The head of the 1 ← 0 band of ²⁷Al¹²⁰Sn

For the ⁴Σ⁻ state of ²⁷Al¹²⁰Sn, with electron spin ignored, let ρ = r/(2.654 Å) > 0 be the scaled bond length and z = 1 − 1/ρ. At rotational quantum number J, in cm⁻¹,

H_J = 0.1087(−d²/dρ² + J(J + 1)/ρ²) + V, V = 168200z² − 195000z³ − 111000z⁴ − 377000z⁵ + 6100000z⁶.

The constant B = 0.1087 belongs to the reduced mass 22.025 u. V was fitted to CCSD(T)/def2-TZVPP energies from 2.41 to 3.11 Å (rms error 0.8 cm⁻¹ about its unrounded minimum) and made to keep a single well outside that range; the rounded numbers define H_J.

Its eigenvalues are E(v, J), v = 0, 1, …. The R branch has lines R(J) = E(1, J + 1) − E(0, J). Find a J at which they stop rising and turn back, and prove it. All claims are about this model, not about experiment.

Bounds, including derived ones, are rounded outwards (lower ones down, upper ones up). Widths come from the rounded bounds, not all of which are printed.

An uncertified grid solution has rotational constants B₀ = 0.1084160 and B₁ = 0.1078463. With m = J + 1 the lines are then near 268.28 + 0.2162623m − 0.0005697m², highest at J ≈ 188.8. The centrifugal term −4Dm³, with D = 0.1087²/168200 = 7.02×10⁻⁸, moves this to 167.7, and the grid's own lines peak at J = 165. A proof needs opposite signs for

R(165) − R(164) = E(1, 166) − E(1, 165) − E(0, 165) + E(0, 164),
R(166) − R(165) = E(1, 167) − E(1, 166) − E(0, 166) + E(0, 165).

Upper bounds alone decide neither. Sharp lower bounds up to v = 1 need a rough one on v = 2. Sturm's theorem gives V ≥ 125600(z + 0.004)² − 9 on z < 1. This Kratzer potential has the exact levels 125600·1.004²·(1 − g/n²) − 9, with g = 125600/0.1087 = 1155473.78 and n = v + ½ + √(g + (J + ½)²). Hence E(2, 164) ≥ 3455 (n = 1089.943806), E(2, 165) ≥ 3489.3 (n = 1090.095527), E(2, 166) ≥ 3523.7 (n = 1090.248147) and E(2, 167) ≥ 3558.4 (n = 1090.401664).

At J = 166, the 2 functions ρ^(1209.8 + k) exp(−1184ρ), k = 0, 1, have Ritz values θ = 3086.230, 3338.625, rounded up. The residuals (H − θᵢ)φᵢ of the Ritz vectors have the Gram matrix

G ≈ [15.86, −4.612; −4.612, 61.37].

The distances to 3523.7 are d = 437.5, 185.1. Lehmann's lower bounds are the eigenvalues of the matrix form of Temple's formula,

θᵢδᵢⱼ − Gᵢⱼ/√(dᵢdⱼ) ≈ [3086.193, 0.016; 0.016, 3338.293],

namely E(0, 166) ≥ 3086.193 and E(1, 166) ≥ 3338.293.

The table's first two rows take their upper bounds from ρ^1209.8 to ρ^1210.8, times exp(−1184ρ), and each later row adds one power at either end. Widths of enclosures are relative to 2B = 0.2174, the spacing of lines near the band's origin. Bounds that are not printed are kept to 7 decimals. Lehmann's times leave out optimizing the Kratzer potential and the exponents.

lower bounds | width of E(0, 166) | width of E(1, 166) | R(165) − R(164) | R(166) − R(165) | time
Kratzer | 7010% | 18800% | [−57, 57] | [−57, 57] | 200 ms
Lehmann, 2 functions | 17% | 153% | [−0.39, 0.38] | [−0.38, 0.39] | 20 ms
Lehmann, 4 functions | 0.11% | 150% | [−0.33, 0.33] | [−0.33, 0.33] | 20 ms
Lehmann, 6 functions | 0.0072% | 0.11% | [0.00021, 0.00076] | [−0.00128, −0.00075] | 30 ms
Lehmann, 8 functions | 4.6×10⁻⁵% | 0.0020% | [0.0004786, 0.0004865] | [−0.001023, −0.001012] | 30 ms
Lehmann, 10 functions | 4.6×10⁻⁵% | 9.2×10⁻⁵% | [0.0004827, 0.0004833] | [−0.0010170, −0.0010164] | 40 ms

Both signs are first decided with 6 functions. The last row gives

J | E(0, J) | E(1, J + 1) | R(J)
164 | [3017.0020928, 3017.0020929] | [3304.0366966, 3304.0366968] | [287.0346037, 287.0346040]
165 | [3051.5086342, 3051.5086343] | [3338.5437210, 3338.5437212] | [287.0350867, 287.0350870]
166 | [3086.2086670, 3086.2086671] | [3373.2427371, 3373.2427373] | [287.0340700, 287.0340703]

So the R branch of ²⁷Al¹²⁰Sn turns back at J = 165, about 18.8 cm⁻¹ above the band's origin. The rigid estimate 188.8 is 24 lines too late, and the corrected one, 167.7, is 3 lines too late.

Gaps and ratios use the printed bounds unless stated. Intermediate decimals and uncertified values are each rounded from full precision, but the formula for the lines and both estimates of J use the printed constants.